Rydberg blockade on a king's graph with vacancies (9 atoms), at detuning Δ = 3

9 atoms sit on a square grid of spacing 1 (dots are empty):
  1  2  .  3
  4  .  5  6
  7  8  .  9
A radius of 1.6 blockades 13 pairs: 1–2, 1–4, 2–4, 2–5, 3–5, 3–6, 4–7, 4–8, 5–6, 5–8, 5–9, 6–9, 7–8. No such pair may be doubly excited. In units of half the Rabi frequency, H = −Σ σˣᵢ − Δk on the allowed configurations, where k counts excited atoms and Δ = 3. Bound the lowest energy E₀.

Bounds, including those on Hψ/ψ, ⟨k⟩ and the cliques' levels, are rounded outwards (lower ones down, upper ones up). Widths come from the printed bounds.

Keeping the blockade only inside the cliques {1,2}, {3}, {4,7,8}, {5,6,9} enlarges the space, which can only lower the energy. Each clique is then a superatom whose drive grows as √size, with lowest level −(3 + √(9 + 4×3))/2 > −3.792, −(3 + √(9 + 4×2))/2 > −3.562 and −(3 + √(9 + 4×1))/2 > −3.303, so E₀ ≥ −2×3.792 − 3.562 − 3.303 = −14.449.

Off-diagonal elements are ≤ 0, so E₀ ≥ min Hψ/ψ for any ψ > 0 (Barta). The N(k) configurations with k excitations leave at most F(k) atoms free to be excited. Take ψ = 1.47ᵏ. Then Hψ/ψ (last column) is lowest for an excited set that leaves the most free:
k | N | such a set | its free atoms | F | −k/1.47 − 3k − 1.47F ≥
0 | 1 | {} | {1…9} | 9 | −13.23
1 | 9 | {1} | {3,5…9} | 6 | −12.51
2 | 23 | {3,9} | {1,2,4,7,8} | 5 | −14.72
3 | 18 | {1,3,9} | {7,8} | 2 | −13.99
4 | 4 | {1,3,7,9} | {} | 0 | −14.73
So this ψ gives E₀ ≥ −14.73. From above, ψ = 3.2ᵏ weights the rows by N×10.24ᵏ ≈ 1, 92.2, 2412, 19,327, 43,980. The unrounded weights give ⟨k⟩ ≥ 3.628, so E₀ ≤ −(3 + 2/3.2)⟨k⟩ ≤ −13.15.

Now let ψ be any function of k. Barta gives E₀ ≥ −14.4 if every ratio r(k) = ψ(k+1)/ψ(k) has F(k)r(k) ≤ 14.4 − 3k − k/r(k−1). Rounding each down:
  r(0) = 14.4/9 → 1.6
  r(1) = (14.4 − 3 − 1/1.6)/6 → 1.795
  r(2) = (14.4 − 6 − 2/1.795)/5 → 1.457
  r(3) = (14.4 − 9 − 3/1.457)/2 → 1.67
and finally 14.4 − 12 − 4/1.67 ≈ 0.0048 ≥ 0. This is a tridiagonal eigenproblem with squared off-diagonals (k+1)F(k) = 9, 12, 15, 8. Rayleigh's upper bound replaces F(k) by its mean (k+1)N(k+1)/N(k), giving 9, 2²×23/9 ≈ 10.2, 3²×18/23 ≈ 7.04, 4²×4/18 ≈ 3.56.

Or each excited atom brings its own factor:
atoms | neighbours | factor | true occupation ≈
1, 7 | 1: {2,4} | 1.73 | 0.43
3, 9 | 3: {5,6} | 3.05 | 0.91
2, 8 | 2: {1,4,5} | 1.73 | 0.43
6 | 6: {3,5,9} | 0.27 | 0.001
4 | 4: {1,2,7,8} | 0.24 | 0.001
5 | 5: {2,3,6,8,9} | 0.27 | 0.0001
Of the 55 configurations, none is worse than the first of these three:
  {4,6} excited, none free: −6 − 1/0.24 − 1/0.27 ≥ −13.871
  {4,5} excited, none free: −6 − 1/0.24 − 1/0.27 ≥ −13.871
  {6} excited, {1,2,4,7,8} free: −3 − 1/0.27 − 4×1.73 − 0.24 ≥ −13.864
So E₀ ≥ −13.871, against −14.73 with one factor.

Barta's and Rayleigh's bounds, each optimized separately, with parameters counted after symmetry and widths relative to the 1.73596 that driving provably gains below −12:
  ψ(k), from the two tridiagonal eigenvalues (4 parameters): [−14.3971, −13.1765], 70%
  a factor per excited atom (6 parameters): [−13.8117, −13.7357], 4.4%
  × a function of k (9 parameters): [−13.7680, −13.7357], 1.9%
  × a factor per free atom (13 parameters): [−13.7375, −13.7359], 0.092%
  × pair factors at distance 2 in the blockade graph (18 parameters): [−13.73659, −13.73596], 0.036%
  eigenvector (all 55 configurations): [−13.73597, −13.73596]

Eigenvectors also give E₀ ≥ −12.8551 at Δ = 2.75 and −14.6301 at 3.25. By concavity in Δ, the ground state's ⟨k⟩ lies between 4(13.73596 − 12.8551) = 3.52344 and 4(14.6301 − 13.73596) = 3.57656. So a measurement finds one of the 4 maximum independent sets with probability ≥ ⟨k⟩ − 3 ≥ 0.52344 (numerically 0.62).